Two-electron density-matrix bounds for dichlorodifluoromethane (CCl₂F₂), (8e, 8o)

The model geometry is C2v, with these bond lengths in Å: each C–F 1.33; each C–Cl 1.77. Angles: F1–C–F2 107°, Cl1–C–Cl2 111°. H is the Coulomb Hamiltonian of 8 electrons in the 8 natural orbitals of a ¹A₁ CASSCF/def2-SVP solution, with 25 inner orbitals (10 a₁, 3 a₂, 5 b₁, 7 b₂) kept full. This finite model is defined by its integrals in double precision, and its lower bounds say nothing about the continuum.

Orbitals (C2v labels; main atomic weights):
1 (a₁): σ(C–F); F 2p 63%, C 2s 27%
2 (b₁): σ(C–F); F 2p 71%, C 2p 26%
3 (a₁): σ(C–Cl); Cl 3p 51%, C 2p 27%
4 (b₂): σ(C–Cl); Cl 3p 61%, C 2p 37%
5 (a₁): σ*(C–Cl); C 2s 41%, Cl 3p 40%
6 (b₂): σ*(C–Cl); C 2p 47%, Cl 3p 35%
7 (a₁): σ*(C–F); C 2p 44%, F 2p 21%, non-valence 12%
8 (b₁): σ*(C–F); C 2p 54%, F 2p 23%, non-valence 13%

The determinant Φ with occupations |22220000⟩ lies at −1155.2362 hartree. E is H's lowest singlet eigenvalue, in millihartree (mEh) from there, and −E will be called the correlation energy. How closely does each positivity condition bound E, and what does it forbid?

Energy bounds are rounded outwards (lower ones down, upper ones up). The gaps and percentages that follow come from the printed numbers, and are rounded down where marked ≥.

⟨H⟩ is linear in the one- and two-electron density matrices (the moments), so its minimum under conditions that every state obeys is a lower bound, here certified in interval arithmetic. The minimizing moments are called the optimum. With annihilators a, occupations n = a†a and their total N, ⟨B†B⟩ ≥ 0 for any linear combination B of monomials aa (D), a†a† (Q) or a†a (G). For aaa (T1) or a†aa (T2), the three-electron terms cancel in ⟨B†B + BB†⟩ ≥ 0. The moments are spin-invariant, and obey the sum rules ⟨X(N − 8)⟩ = ⟨XS_z⟩ = 0 for X = 1 or a†a. So the 8 electrons form 10 singlet and 18 triplet pairs, as do the 8 holes. The 352 distinct moments fill blocks of these sizes.
operators | A₁ | A₂ | B₁ | B₂
D, Q, spin 0 | 16 | 4 | 8 | 8
D, Q, spin 1 | 8 | 4 | 8 | 8
G, spin 0 | 24 | 8 | 16 | 16
G, spin 1 | 24 | 8 | 16 | 16
T1, spin 1/2 | 52 | 32 | 42 | 42
T1, spin 3/2 | 12 | 16 | 14 | 14
T2, spin 1/2 | 160 | 96 | 128 | 128
T2, spin 3/2 | 64 | 48 | 56 | 56

H couples Φ by V = 153 mEh to a function with occupations |22111100⟩ that lies Δ = 1603 above it, so those two alone reach about Δ/2 − √(V² + Δ²/4) = −14. Full CI (492 ¹A₁ functions) gives a state Ψ with the leading weights |22220000⟩ 0.949, |22111100⟩ 0.010, |11220011⟩ 0.0054, |22200200⟩ 0.0051, |22022000⟩ 0.0042, |20220002⟩ 0.0031 and occupations 1.980, 1.976, 1.970, 1.969, 0.034, 0.028, 0.022, 0.021. Ψ proves E ≤ −100.715 and is numerically exact, so a lower bound's gap to that is its own slack. Among cheaper upper bounds, CISD (51 functions) gives −96.1, CISDT (159 functions) gives −96.9 and CISDTQ (333 functions) gives −100.581.

In the ladder, Pauli caps each spin orbital at one electron. An eigenvalue is the least value of a condition's mean square over B with coefficients of norm 1, and the last column has those below −10⁻⁵ of the next two conditions, at each optimum.
conditions | E ≥ | gap | gap over −E | seconds | eigenvalues
D | −3797 | 3696.285 | 3670% | 0.09 | Q −3.0, G −12
D+Pauli | −2073 | 1972.285 | 1958% | 0.09 | Q −1.0, G −3.9
DQ | −450 | 349.285 | 347% | 0.1 | G −1.2, T1 −0.15
DG | −113.01 | 12.295 | 12% | 0.2 | Q −0.028, T1 −0.024
DQG | −111.17 | 10.455 | 10% | 0.2 | T1 −0.0082, T2 −0.014
DQG+T1 | −103.00 | 2.285 | 2.3% | 0.4 | T2 −0.0014
DQG+T2 | −100.939 | 0.224 | 0.22% | 2.5 | –
DQG+T1+T2 | −100.939 | 0.224 | 0.22% | 2.6 | –

D alone lets orbital 2 [σ(C–F)] hold 3.94 electrons, and Pauli closes 47% of the D gap.

The D+Pauli optimum violates Q, for example on orbitals 1, 2 [σ(C–F)]. Take B₁ = a†₁↑a†₂↓ and B₂ = a†₁↓a†₂↑.
rounded mean of | Ψ | D+Pauli
B₁†B₁ = (1−n₁↑)(1−n₂↓) = 1 − n₁↑ − n₂↓ + n₁↑n₂↓ | 0.004 | −0.081
B₂†B₂ = (1−n₁↓)(1−n₂↑) = 1 − n₁↓ − n₂↑ + n₁↓n₂↑ | 0.004 | −0.081
B₁†B₂ = a₂↓a₁↑a†₁↓a†₂↑ = a†₁↓a†₂↑a₂↓a₁↑ | −0.004 | 0.834
The last column's −0.081 for B₁ is already impossible, and the cross term makes it worse. For B = B₁ − B₂, ⟨B†B⟩ = −0.081 − 0.081 − 2×0.834 = −1.830, against 0.016 in Ψ. In all, Q closes 82% of the D+Pauli gap. Imposing this 2×2 block alone gives E ≥ −1914, or 9.8% of the gain from Q. All of Q on these 2 orbitals gives E ≥ −1675, or 25% of that gain.

The DQ optimum violates G, for example on orbitals 2 [σ(C–F)], 4 [σ(C–Cl)], 6 [σ*(C–Cl)] and 8 [σ*(C–F)]. Take B₁ = a†₈↑a₂↑, B₂ = a†₆↓a₄↓ and B₃ = a†₄↑a₆↑.
rounded mean of | Ψ | DQ
B₁†B₁ = n₂↑(1−n₈↑) = n₂↑ − n₂↑n₈↑ | 0.985 | 0.943
B₂†B₂ = n₄↓(1−n₆↓) = n₄↓ − n₄↓n₆↓ | 0.982 | 0.943
B₃†B₃ = (1−n₄↑)n₆↑ = n₆↑ − n₄↑n₆↑ | 0.011 | 0.057
B₁†B₂ = a†₂↑a₈↑a†₆↓a₄↓ = −a†₂↑a†₆↓a₈↑a₄↓ | 0.003 | 0.002
B₁†B₃ = a†₂↑a₈↑a†₄↑a₆↑ = −a†₂↑a†₄↑a₈↑a₆↑ | −0.012 | −0.227
B₂†B₃ = a†₄↓a₆↓a†₄↑a₆↑ = a†₄↑a†₄↓a₆↓a₆↑ | −0.072 | −0.238
For B = B₁ + B₂ + 3B₃, the last column gives ⟨B†B⟩ = 0.943 + 0.943 + 9×0.057 + 2×0.002 − 6×0.227 − 6×0.238 = −0.387, against 1.568 in Ψ. In all, G closes 97% of the DQ gap. Imposing this 3×3 block alone gives E ≥ −442, or 2.4% of the gain from G. All of G on these 4 orbitals gives E ≥ −399, or 15% of that gain.

The DG optimum violates Q, for example on orbitals 2 [σ(C–F)] and 4 [σ(C–Cl)]. Take B₁ = a†₄↑a†₄↓ and B₂ = a†₂↑a†₂↓.
rounded mean of | Ψ | DG
B₁†B₁ = (1−n₄↑)(1−n₄↓) = 1 − n₄↑ − n₄↓ + n₄↑n₄↓ | 0.0080 | 0.0074
B₂†B₂ = (1−n₂↑)(1−n₂↓) = 1 − n₂↑ − n₂↓ + n₂↑n₂↓ | 0.0061 | 0.0057
B₁†B₂ = a₄↓a₄↑a†₂↑a†₂↓ = a†₂↑a†₂↓a₄↓a₄↑ | 0.0007 | −0.0102
In the last column the cross term's size exceeds the Cauchy–Schwarz limit √(0.0074×0.0057) = 0.0065. For B = B₁ + B₂, ⟨B†B⟩ = 0.0074 + 0.0057 − 2×0.0102 = −0.0073, against 0.0155 in Ψ. In all, Q closes 15% of the DG gap. Imposing this 2×2 block alone gives E ≥ −112.99, or 1.1% of the gain from Q. All of Q on these 2 orbitals gives E ≥ −112.99, or 1.1% of that gain.

The DQG optimum violates T1, for example on orbitals 4 [σ(C–Cl)] and 5, 6 [σ*(C–Cl)]. Take B₁ = a₆↑a₅↓a₅↑ and B₂ = a₆↑a₄↓a₄↑ (braces are anticommutators).
rounded mean of | Ψ | DQG
{B₁†, B₁} = n₅↑n₅↓n₆↑ + (1−n₅↑)(1−n₅↓)(1−n₆↑) = 1 − n₅↑ − n₅↓ − n₆↑ + n₅↑n₅↓ + n₅↑n₆↑ + n₅↓n₆↑ | 0.9663 | 0.9731
{B₂†, B₂} = n₄↑n₄↓n₆↑ + (1−n₄↑)(1−n₄↓)(1−n₆↑) | 0.0034 | 0.0012
{B₁†, B₂} = [n₆↑ + (1−n₆↑)]a†₅↑a†₅↓a₄↓a₄↑ = a†₅↑a†₅↓a₄↓a₄↑ | −0.0472 | −0.0562
In the last column the cross term's size exceeds the Cauchy–Schwarz limit √(0.9731×0.0012) = 0.0342. For B = B₁ + 12B₂, ⟨B†B + BB†⟩ = 0.9731 + 144×0.0012 − 24×0.0562 = −0.2029, against 0.3231 in Ψ. In all, T1 closes 78% of the DQG gap. Imposing this 2×2 block alone gives E ≥ −111.08, or 1.1% of the gain from T1. All of T1 on these 3 orbitals gives E ≥ −111.01, or 2.0% of that gain.

The DQG optimum violates T2, for example on orbitals 1, 2 [σ(C–F)] and 6 [σ*(C–Cl)]. Take B₁ = a†₁↓a₆↓a₂↑ and B₂ = a†₂↓a₆↓a₁↑.
rounded mean of | Ψ | DQG
{B₁†, B₁} = (1−n₁↓)n₂↑n₆↓ + n₁↓(1−n₂↑)(1−n₆↓) = n₁↓ − n₁↓n₂↑ − n₁↓n₆↓ + n₂↑n₆↓ | 0.0079 | 0.0118
{B₂†, B₂} = n₁↑(1−n₂↓)n₆↓ + (1−n₁↑)n₂↓(1−n₆↓) | 0.0052 | −0.0005
{B₁†, B₂} = −[n₆↓ + (1−n₆↓)]a†₂↑a†₂↓a₁↓a₁↑ = −a†₂↑a†₂↓a₁↓a₁↑ | −0.0045 | −0.0048
The last column's −0.0005 for B₂ is already impossible, and the cross term makes it worse. For B = B₁ + 2B₂, ⟨B†B + BB†⟩ = 0.0118 − 4×0.0005 − 4×0.0048 = −0.0094, against 0.0107 in Ψ. In all, T2 closes 98% of the DQG gap. Imposing this 2×2 block alone gives E ≥ −111.14, or 0.3% of the gain from T2. All of T2 on these 3 orbitals gives E ≥ −111.05, or 1.2% of that gain.

The DQG+T1 optimum violates T2, for example on orbitals 4 [σ(C–Cl)], 5, 6 [σ*(C–Cl)] and 7, 8 [σ*(C–F)]. Take B₁ = a†₇↓a₇↑a₆↑, B₂ = a†₈↓a₈↑a₆↑, B₃ = a†₅↓a₆↑a₅↑ and B₄ = a†₄↓a₆↑a₄↑.
rounded mean of | Ψ | DQG+T1
{B₁†, B₁} = n₆↑n₇↑(1−n₇↓) + (1−n₆↑)(1−n₇↑)n₇↓ = n₇↓ + n₆↑n₇↑ − n₆↑n₇↓ − n₇↑n₇↓ | 0.00612 | 0.00575
{B₂†, B₂} = n₆↑n₈↑(1−n₈↓) + (1−n₆↑)(1−n₈↑)n₈↓ | 0.00562 | 0.00535
{B₃†, B₃} = n₅↑(1−n₅↓)n₆↑ + (1−n₅↑)n₅↓(1−n₆↑) | 0.00438 | 0.00362
{B₄†, B₄} = n₄↑(1−n₄↓)n₆↑ + (1−n₄↑)n₄↓(1−n₆↑) | 0.00368 | 0.00360
{B₁†, B₂} = [n₆↑ + (1−n₆↑)]a†₇↑a†₈↓a₈↑a₇↓ = a†₇↑a†₈↓a₈↑a₇↓ | −0.00366 | −0.00373
{B₁†, B₃} = −[n₆↑ + (1−n₆↑)]a†₅↓a†₇↑a₇↓a₅↑ = −a†₅↓a†₇↑a₇↓a₅↑ | 0.00171 | 0.00176
{B₁†, B₄} = −[n₆↑ + (1−n₆↑)]a†₄↓a†₇↑a₇↓a₄↑ = −a†₄↓a†₇↑a₇↓a₄↑ | −0.00033 | −0.00049
{B₂†, B₃} = −[n₆↑ + (1−n₆↑)]a†₅↓a†₈↑a₈↓a₅↑ = −a†₅↓a†₈↑a₈↓a₅↑ | 0.00125 | 0.00110
{B₂†, B₄} = −[n₆↑ + (1−n₆↑)]a†₄↓a†₈↑a₈↓a₄↑ = −a†₄↓a†₈↑a₈↓a₄↑ | −0.00018 | −0.00025
{B₃†, B₄} = [n₆↑ + (1−n₆↑)]a†₄↓a†₅↑a₅↓a₄↑ = a†₄↓a†₅↑a₅↓a₄↑ | 0.00162 | 0.00196
For B = 3B₁ + 3B₂ − 4B₃ + 3B₄, the last column gives ⟨B†B + BB†⟩ = 9×0.00575 + 9×0.00535 + 16×0.00362 + 9×0.00360 − 18×0.00373 − 24×0.00176 − 18×0.00049 − 24×0.00110 − 18×0.00025 − 24×0.00196 = −0.00592, against 0.02388 in Ψ. In all, T2 closes 90% of the DQG+T1 gap. Imposing this 4×4 block alone gains next to nothing. All of T2 on these 5 orbitals gains next to nothing.

The optima's moments, here and above, are uncertified. In this selection, n with no arrow counts both spins, and S is an orbital's spin.
rounded mean of | Ψ | DQG+T1+T2 | DQG+T1 | DQG | DQ
n₁ | 1.980 | 1.980 | 1.980 | 1.975 | 1.888
n₂ | 1.976 | 1.976 | 1.975 | 1.974 | 1.886
n₃ | 1.970 | 1.970 | 1.968 | 1.967 | 1.887
n₄ | 1.969 | 1.969 | 1.968 | 1.967 | 1.885
n₅ | 0.034 | 0.034 | 0.036 | 0.034 | 0.111
n₆ | 0.028 | 0.028 | 0.029 | 0.032 | 0.115
n₇ | 0.022 | 0.022 | 0.023 | 0.026 | 0.114
n₈ | 0.021 | 0.021 | 0.022 | 0.024 | 0.114
a†₆↑a†₆↓a₄↓a₄↑ | −0.072 | −0.073 | −0.075 | −0.082 | −0.238
a†₅↑a†₅↓a₃↓a₃↑ | −0.065 | −0.065 | −0.068 | −0.067 | −0.141
a†₈↑a†₈↓a₂↓a₂↑ | −0.057 | −0.057 | −0.059 | −0.066 | −0.229
S₃·S₄ | −0.007 | −0.007 | −0.007 | −0.007 | 0.006
S₁·S₂ | −0.006 | −0.006 | −0.006 | −0.004 | 0.005

So −100.939 ≤ E ≤ −100.715. CISD provably holds at least 96.1/111.17 ≥ 86.4% of the correlation energy by DQG, and 96.1/100.939 ≥ 95.2% by DQG+T1+T2.